Three qubits on a chain with ZZ coupling, and two modes with anisotropic and transverse coupling

With Pauli matrices X, Y, Z and untruncated oscillators a and b, in units of a's quantum,
H = 0.25(Z₁ + Z₂ + Z₃) + Z₁Z₂ + Z₂Z₃ + a†a + 1.5b†b + [(0.6(X₁ − X₃) + 0.3i(Y₁ − Y₃))a† + h.c.] + 0.5(X₁ + X₂ + X₃)(b + b†).
Bound the ground energy E from below, by sums of squares and by constraints on the ground state's moments.

Bounds are rounded outwards (lower ones down, upper ones up). Gaps and percentages come from the printed numbers, unless stated otherwise.

H is real and commutes with Z₁Z₂Z₃(−1)^(a†a + b†b) and the relabelling (3 → 1, 1 → 3, a → −a). A Ritz state with up to 10 quanta gives E ≤ −2.94947718, which is S ≈ 0.699 below the uncoupled level at −2.250. Dropping the squares A†A with A = 0.6(X₁ − X₃) + 0.3i(Y₁ − Y₃) + a and 1.5A†A with A = (1/3)(X₁ + X₂ + X₃) + b leaves −1.4 + 0.61(Z₁ + Z₃) + 0.25Z₂ − (1/3)(X₁X₂ + X₂X₃) + Z₁Z₂ + Z₂Z₃ + (29/75)X₁X₃ + 0.18Y₁Y₃, so E ≥ −4.4393, a gap of 2.1 S.

Any other squares A†A may be dropped too, if what remains acts on the qubits alone. Letting A combine a, a†, b, b† and qubit operators of the same symmetry gives −3.0410, closing 94% of that gap. Further terms in A, the best pair first, with the runners-up in brackets:
Z₁Z₂Z₃a and Z₁Z₂Z₃a†: −3.0086, 96% closed (in their place, the pair with Z₁Z₃a would reach about −3.0154 and that with Z₂a −3.0231).
Z₁Z₃b and Z₁Z₃b†: −2.9929, 97% closed (in their place, the pair with Z₂a would reach about −2.9946 and that with Z₁Z₃a −2.9946).
(Z₁b − Z₃b) and (Z₁b† − Z₃b†): −2.9800, 98% closed (in their place, the pair with (Z₁Z₂b − Z₂Z₃b) would reach about −2.9800 and that with Z₂a −2.9825).
Y₁Z₂Y₃a and Y₁Z₂Y₃a†: −2.9711, 99% closed (in their place, the pair with Z₁Z₃a would reach about −2.9727 and that with Z₂a −2.9727).

Pruned and rounded, such a certificate is H = R + Σ Qᵢⱼvᵢ†vⱼ, with Q positive semidefinite and given by its lower triangle:
v = (X₁ − X₃, i(Y₁ − Y₃), X₁Z₃ − Z₁X₃, i(Y₁Z₂Z₃ − Z₁Z₂Y₃), a, a†, Z₁Z₂Z₃a, Z₁Z₂Z₃a†),
Q = [0.011; 0.024, 0.095; −0.024, 0, 0.144; 0.052, 0.041, −0.249, 0.452; 0.051, 0.23, 0.038, 0.035, 0.573; −0.011, −0.07, −0.038, 0.035, −0.181, 0.063; 0.027, 0, −0.161, 0.28, −0.042, 0.042, 0.182; 0.027, 0, −0.161, 0.28, −0.042, 0.042, 0.181, 0.182].
v = (X₁ + X₃, X₂, iY₂, i(Y₁Z₂Z₃ + Z₁Z₂Y₃), b, b†),
Q = [0.174; 0.176, 0.18; 0.037, 0.042, 0.029; 0.04, 0.045, 0.03, 0.034; 0.466, 0.459, 0.037, 0.04, 1.449; 0.034, 0.041, 0.037, 0.04, 0, 0.051].
Expanding reproduces H's terms with oscillators, for example:
X₁a: 0.051 − 0.011 + 0.28 + 0.28 = 0.6
iY₁a: −0.23 − 0.07 = −0.3
X₁b: 0.466 + 0.034 = 0.5
X₂b: 0.459 + 0.041 = 0.5
a†a: 0.573 + 0.063 + 0.182 + 0.182 = 1
b†b: 1.449 + 0.051 = 1.5
iY₂b: −0.037 + 0.037 = 0
iY₁Z₂a: 0.161 − 0.161 = 0
X₁Z₃a: 0.038 − 0.038 = 0
iY₁Z₂Z₃a: −0.027 + 0.027 − 0.035 + 0.035 = 0
What remains is R = −2.325 + 0.346(Z₁ + Z₃) + 0.334Z₂ − 0.352(X₁X₂ + X₂X₃) + 0.42(Z₁Z₂ + Z₂Z₃) + 0.51X₁X₃ + 0.478Y₁Y₃ − 0.09(Y₁Y₂Z₃ + Z₁Y₂Y₃) + 0.048Y₁Z₂Y₃ + 0.284Z₁Z₂Z₃, whose lowest eigenvalue gives E ≥ −3.315. This short version closes 75% of the first gap.

Allowing every A that is linear in the oscillators is the same as minimizing ⟨H⟩ over moments of degree 2 with all ⟨A†A⟩ ≥ 0, and gives −2.94998. An eigenstate also has ⟨[H, O]⟩ = 0, which that optimum violates. Of the most violated cases, these four gain most, with shares from unrounded bounds:
[H, X₁a] = −0.6 + 0.3Z₁ + 0.6X₁X₃ + 0.3iX₁Y₃ − X₁a + 0.5iY₁a + 2iY₁Z₂a − 0.6(Z₁a² − Z₁a†a) has the mean 0.0036. Imposed alone, it closes 1.7% of what is left.
[H, X₁Z₂a] = −0.6Z₂ + 0.3Z₁Z₂ + 0.6X₁Z₂X₃ + 0.3iX₁Z₂Y₃ + 2iY₁a − X₁Z₂a + 0.5iY₁Z₂a − 0.6(Z₁Z₂a² − Z₁Z₂a†a) − i(X₁Y₂ab + X₁Y₂b†a) has the mean 0.0037. Imposed alone, it closes 1.7% of what is left.
[H, iY₁Z₃a] = 0.3Z₃ + 0.3iY₁X₃ − 0.6(Y₁Y₃ + Z₁Z₃) + 0.5X₁Z₃a − iY₁Z₃a + 2X₁Z₂Z₃a − 0.6i(Y₁X₃a² − Y₁X₃a†a) − 1.2(Y₁Y₃a² + Y₁Y₃a†a + Z₁Z₃a² + Z₁Z₃a†a) + Y₁Y₃ab + Y₁Y₃b†a − Z₁Z₃ab − Z₁Z₃b†a has the mean 0.0038. Imposed alone, it closes under 1% of what is left.
[H, X₁Z₃a] = −0.6Z₃ + 0.3(X₁X₃ + Z₁Z₃) + 0.6iX₁Y₃ − X₁Z₃a + 0.5iY₁Z₃a + 2iY₁Z₂Z₃a − 0.6(X₁X₃a² − X₁X₃a†a + Z₁Z₃a² − Z₁Z₃a†a) + 1.2i(X₁Y₃a² + X₁Y₃a†a) − i(X₁Y₃ab + X₁Y₃b†a) has the mean 0.0020. Imposed alone, it closes under 1% of what is left.
A ground state has ⟨O†[H, O]⟩ ≥ 0 as well, since O cannot lower its energy. The cases that limit the fourth moments are
O = a²: ⟨1.2(X₁a†²a − X₃a†²a) + 0.6i(Y₁a†²a − Y₃a†²a) + 2a†²a²⟩ ≤ 0.
O = ab: ⟨0.5(X₁a†b†a + X₂a†b†a + X₃a†b†a) + 0.6(X₁a†b†b − X₃a†b†b) + 0.3i(Y₁a†b†b − Y₃a†b†b) + 2.5a†b†ab⟩ ≤ 0.
O = b²: ⟨X₁b†²b + X₂b†²b + X₃b†²b + 3b†²b²⟩ ≤ 0.

In the table O runs over the products whose commutator fits the degree, and ⟨Oᵢ†[H, Oⱼ]⟩ is a positive matrix.
constraints | moments | lower bound | gap/S | time
degree 2: squares | 137 | −2.94998 | 7.2e-4 | 40 ms
and [H, O] | 137 | −2.94972 | 3.5e-4 | 50 ms
and O†[H, O] | 137 | −2.94972 | 3.5e-4 | 0.2 s
degree 4: squares alone | 595 | −2.94998 | 7.2e-4 | 1 s
and O†[H, O] for O = a², ab, b² | 595 | −2.949568 | 1.3e-4 | 1 s
and [H, O] | 595 | −2.949500 | 3.3e-5 | 2 s
and O†[H, O] | 595 | −2.94947720* | 2.9e-8 | 20 s
*Proved, but the solver was too inaccurate to tell whether these constraints give more.
Squares of degree 4 alone gain nothing, as their quartic terms cannot cancel. The solver's residuals are bounded with the ground state's ‖aᵏψ‖ ≤ 1.8ᵏ and ‖bᵏψ‖ ≤ 1, which follow from taking those powers for O. Maximizing ⟨H⟩ under the last row's constraints gives E ≤ −2.9494751 with no trial state.

With ⟨H⟩ held below the Ritz bound, the sixth row encloses these moments of the equal mixture of ground states:
moment | first row's optimum (uncertified) | proved
⟨Z₁⟩ | −0.804 | [−0.8053, −0.8051]
⟨Z₂⟩ | 0.920 | [0.9198, 0.9200]
⟨Z₁Z₂⟩ | −0.778 | [−0.7787, −0.7785]
⟨X₁a⟩ | −0.324 | [−0.3225, −0.3221]
⟨iY₁a⟩ | 0.209 | [0.2088, 0.2089]
⟨X₁b⟩ | −0.165 | [−0.1652, −0.1650]
⟨X₂b⟩ | −0.216 | [−0.2157, −0.2156]
⟨a²⟩ | 0.264 | [0.2613, 0.2617]
⟨a†a⟩ | 0.202 | [0.1998, 0.2001]